Vibrational levels v = 0 to 5 of ²⁴Mg⁷²Ge

The ³Σ⁻ state of ²⁴Mg⁷²Ge, not rotating and with electron spin ignored, is modelled in cm⁻¹ on the whole line by

H = −2.109 d²/dx² + V, V = 8270y² + 900y³ − 400y⁴ − 600y⁵, y = 1 − e⁻ˣ < 1.

Here x = 1.5(r − 2.582) for a bond length r in Å, and the reduced mass 17.987 u gives the kinetic coefficient K = 2.109. V was fitted to CCSD(T)/def2-TZVPP energies from 2.30 to 3.13 Å (rms error 0.6 cm⁻¹ about its unrounded minimum) and made to keep a single well outside that range; the rounded numbers define H.

Enclose the eigenvalues E₀ < … < E₅. Could a single Morse curve have these 6 levels? All claims are about this model, not about experiment.

Bounds, including derived ones and any figure marked "at least", are rounded outwards (lower ones down, upper ones up). Unless stated otherwise, widths and differences come from the printed numbers.

A lower bound on E₅ from a trial function needs one on E₆ first. The Morse curve M = 7820(y + 0.015)² − 25 lies under V, since V − M ≈ 23.24 − 234.6y + 450y² + 900y³ − 400y⁴ − 600y⁵ is never negative for y ≤ 1 (Sturm's theorem). Its levels, 260.698(v + ½) − 2.109(v + ½)² − 25, are lower bounds by the min–max principle: E₀ ≥ 104.8, E₁ ≥ 361.3, E₂ ≥ 613.5, E₃ ≥ 861.6, E₄ ≥ 1105.4, E₅ ≥ 1345.0 and E₆ ≥ 1580.4.

As trial functions take φ_v = exp(−(62.3 − v)x − 62.5e⁻ˣ) L_v^(124.6 − 2v)(125e⁻ˣ), with L a Laguerre polynomial. They are the eigenfunctions of a Morse curve close to 8238.3(y + 0.0048)², and their mean energies ε and variances σ² are rational. Kato's inequalities, ε − σ²/(β − ε) ≤ E_v ≤ ε + σ²/(ε − α) for E_(v−1) ≤ α < ε < β ≤ E_(v+1), pass each level's best bound so far to its neighbour. Going down, the first step is 1392.853 − 162.9/(1580.4 − 1392.853) for E₅. Going up from E₀ ≤ 131.61, the first step is 391.697 + 57.34/260.087 for E₁.

v | ε | σ² | lower | upper
0 | 131.610 | 29.16 | 131.49 | 131.61
1 | 391.697 | 57.34 | 391.47 | 391.92
2 | 647.904 | 50.71 | 647.70 | 648.11
3 | 900.191 | 48.56 | 899.99 | 900.39
4 | 1148.520 | 79.46 | 1148.19 | 1148.84
5 | 1392.853 | 162.9 | 1391.98 | 1393.53

Lehmann's method uses all functions at once: if (H − λ)(H − 1580.4) is negative on a j-dimensional space, at least j levels lie between λ and 1580.4, and as at most 6 lie below that, E_(6−j) > λ. Take exp(−(57.3 + k)x − 62.5e⁻ˣ) for k = 0, …, N − 1, which span φ₀ to φ₅ at N = 6. With Ritz values from above, the widths, in parts per million of the fundamental (260.2 cm⁻¹), are as follows. The first row is the table above, and the others are taken before rounding. Only the first row's time includes optimizing the exponents.

functions | E₀ | E₁ | E₂ | E₃ | E₄ | E₅ | time
one each | 460 | 1700 | 1600 | 1500 | 2500 | 6000 | 600 ms
N = 6 | 0.034 | 2.0 | 38 | 210 | 560 | 2800 | 7 ms
N = 10 | <0.001 | <0.001 | <0.001 | 0.0059 | 0.12 | 0.94 | 10 ms
N = 14 | <0.001 | <0.001 | <0.001 | <0.001 | <0.001 | <0.001 | 20 ms

Combining the same 6 functions divides the width by 14000 for E₀, and by 2.1 for E₅. For v = 1 and 2, ε is provably below E_v (by up to 0.030), so the mean alone would have been a false upper bound. The best of these enclosures for ²⁴Mg⁷²Ge, rounded outwards, are:

v | E_v | E_v − 2E_(v−1) + E_(v−2)
0 | [131.50507, 131.50508] | –
1 | [391.70150, 391.70151] | –
2 | [647.93393, 647.93394] | [−3.96402, −3.96398]
3 | [900.17898, 900.17899] | [−3.98740, −3.98736]
4 | [1148.41317, 1148.41318] | [−4.01088, −4.01084]
5 | [1392.61297, 1392.61298] | [−4.03441, −4.03437]

A Morse spectrum has equal second differences, so these levels are not one. Extrapolating it from the lowest three gives 10E₂ − 15E₁ + 6E₀ for v = 5. That lies in [1392.84707, 1392.84738], and is too high by at least 0.23 cm⁻¹.

Gaps and ratios use the printed bounds unless stated. Intermediate decimals and uncertified values are each rounded from full precision.